Quantum free energy of two trapped particles with a double-well bond at T = 1/2

With ħ and Boltzmann's constant 1, H = (p_x² + p_y²)/2 + V on the whole plane, and V = x² + y² − (3/2)(x − y)² + (1/8)(x − y)⁴. Bound F = −T ln Z, where Z = tr e^(−H/T).

Bounds are rounded outwards (lower ones down, upper ones up), and the gaps between them come from the printed numbers, unless stated otherwise.

Expanded, V = (1/8)x⁴ − (1/2)x³y + (3/4)x²y² − (1/2)xy³ + (1/8)y⁴ − (1/2)x² + 3xy − (1/2)y².

Take a Gaussian state centred at (−4/5, 4/5) with covariances [8/25, 2/25; 2/25, 8/25] in position and [18/19, −3/19; −3/19, 18/19] in momentum. By Wick, ⟨x⁴⟩ = 1216/625, ⟨x³y⟩ = −496/625, ⟨x²y²⟩ = 456/625, ⟨xy³⟩ = −496/625, ⟨y⁴⟩ = 1216/625, ⟨x²⟩ = 24/25, ⟨xy⟩ = −14/25 and ⟨y²⟩ = 24/25, so ⟨H⟩ = 18/19 + 152/625 + 248/625 + 342/625 + 248/625 + 152/625 − 12/25 − 42/25 − 12/25 = 1598/11875. The covariances' product has eigenvalues (n + ½)² = 126/475, 6/19, and those Bose occupations give the entropy S = Σ[(n + 1)ln(n + 1) − n ln n] ≈ 0.3144. Any state has ⟨H⟩ − TS ≥ F (Gibbs–Bogoliubov), so F ≤ −0.0226.

Oscillator states |n,m⟩ of frequencies 7/4 and 7/4 about (−3/4, 3/4) have ⟨H⟩ ≈ 0.061224n² + 0.24490nm + 0.061224m² + 1.7372n + 1.7372m + 0.058833, whose lowest values are 0.059, 1.857, 1.857, 3.778, 3.778, 3.901. By Peierls's inequality their Boltzmann factors sum to at most Z, so all those with n, m ≤ 17 together give F ≤ 0.0314.

From below, V = (9/16)x² + (7/8)xy + (9/16)y² − 289/128 + P with P = (1/8)(x² − 2xy + y² − 17/4)² ≥ 0. Dropping P lowers every level, and leaves a harmonic well with floor −289/128, Hessian [9/8, 7/8; 7/8, 9/8] and ω² = 1/4, 2. The floor plus Σ T ln(2 sinh(ω/2T)), about −2.25781 + 0.02066 + 0.67664, gives F ≥ −1.5606.

Golden–Thompson, tr e^(A+B) ≤ tr e^A e^B, puts F above its classical value: Z ≤ (T/2π) ∫e^(−V/T). The first factor is 0.07958, and interval arithmetic puts the integral at most 91.74, so F ≥ −0.9940.

Jensen's inequality for paths about their centroid (Feynman–Hibbs) smears V with variance 1/(12T) = 1/6 into (1/8)x⁴ − (1/2)x³y + (3/4)x²y² − (1/2)xy³ + (1/8)y⁴ − (1/4)x² + (5/2)xy − (1/4)y² − 1/8. The same formula then bounds Z from below, with an integral of at least 24.716, so F ≤ −0.3382.

Another split, picked for its gap in a larger basis, is V = (5/4)x² − (1/2)xy + (5/4)y² − 49/8 + P with P = (1/8)(x² − 2xy + y² − 7)². Now keep P, and let Π project on the harmonic well's states of few quanta. The levels of ΠHΠ bound F from above. Replacing P by the smaller PΠ(ΠPΠ)⁻¹ΠP (Bazley–Fox) bounds it from below, and changes only finitely many harmonic levels, so the rest sum exactly. Gaps are relative to the estimated mean energy above V's minimum, Δ ≈ 2.06.
quanta | states | F ≥ | F ≤ | gap/Δ | time
1 | 3 | −2.136 | 0.419 | 124% | <0.01 s
2 | 6 | −1.046 | −0.109 | 45% | <0.01 s
4 | 15 | −0.449 | −0.400 | 2.4% | <0.01 s
6 | 28 | −0.437 | −0.416 | 1.0% | <0.01 s
8 | 45 | −0.4320 | −0.4293 | 0.13% | 0.01 s
12 | 91 | −0.43125 | −0.43105 | 0.0097% | 0.03 s
16 | 153 | −0.4312012 | −0.4311935 | 0.00037% | 0.06 s
22 | 276 | −0.4312000 | −0.4311998 | 9.7×10⁻⁶% | 0.2 s
With 15 states the first levels lie in [−0.17, −0.12], [0.07, 0.12], [1.21, 1.40], [1.48, 1.54], [1.65, 1.73], [2.41, 2.81]. With the first split, 45 states would leave an unrounded gap of 12% of Δ. That split's harmonic bound beats the first row's lower bound.

These are the bounds on F over a range of temperatures, with each simple method's parameters chosen anew.
T | harmonic: F ≥ | classical: F ≥ | 276 states | Gaussian: F ≤ | Peierls: F ≤ | Hibbs: F ≤
1 | −2.429 | −1.426 | [−1.123, −1.122] | −0.553 | −0.562 | −1.102
1/2 | −1.561 | −0.994 | [−0.432, −0.431] | −0.022 | 0.032 | −0.338
1/4 | −1.315 | −1.141 | [−0.233, −0.232] | 0.012 | 0.059 | 0.084
1/8 | −1.247 | −1.396 | [−0.167, −0.166] | 0.013 | 0.058 | 0.518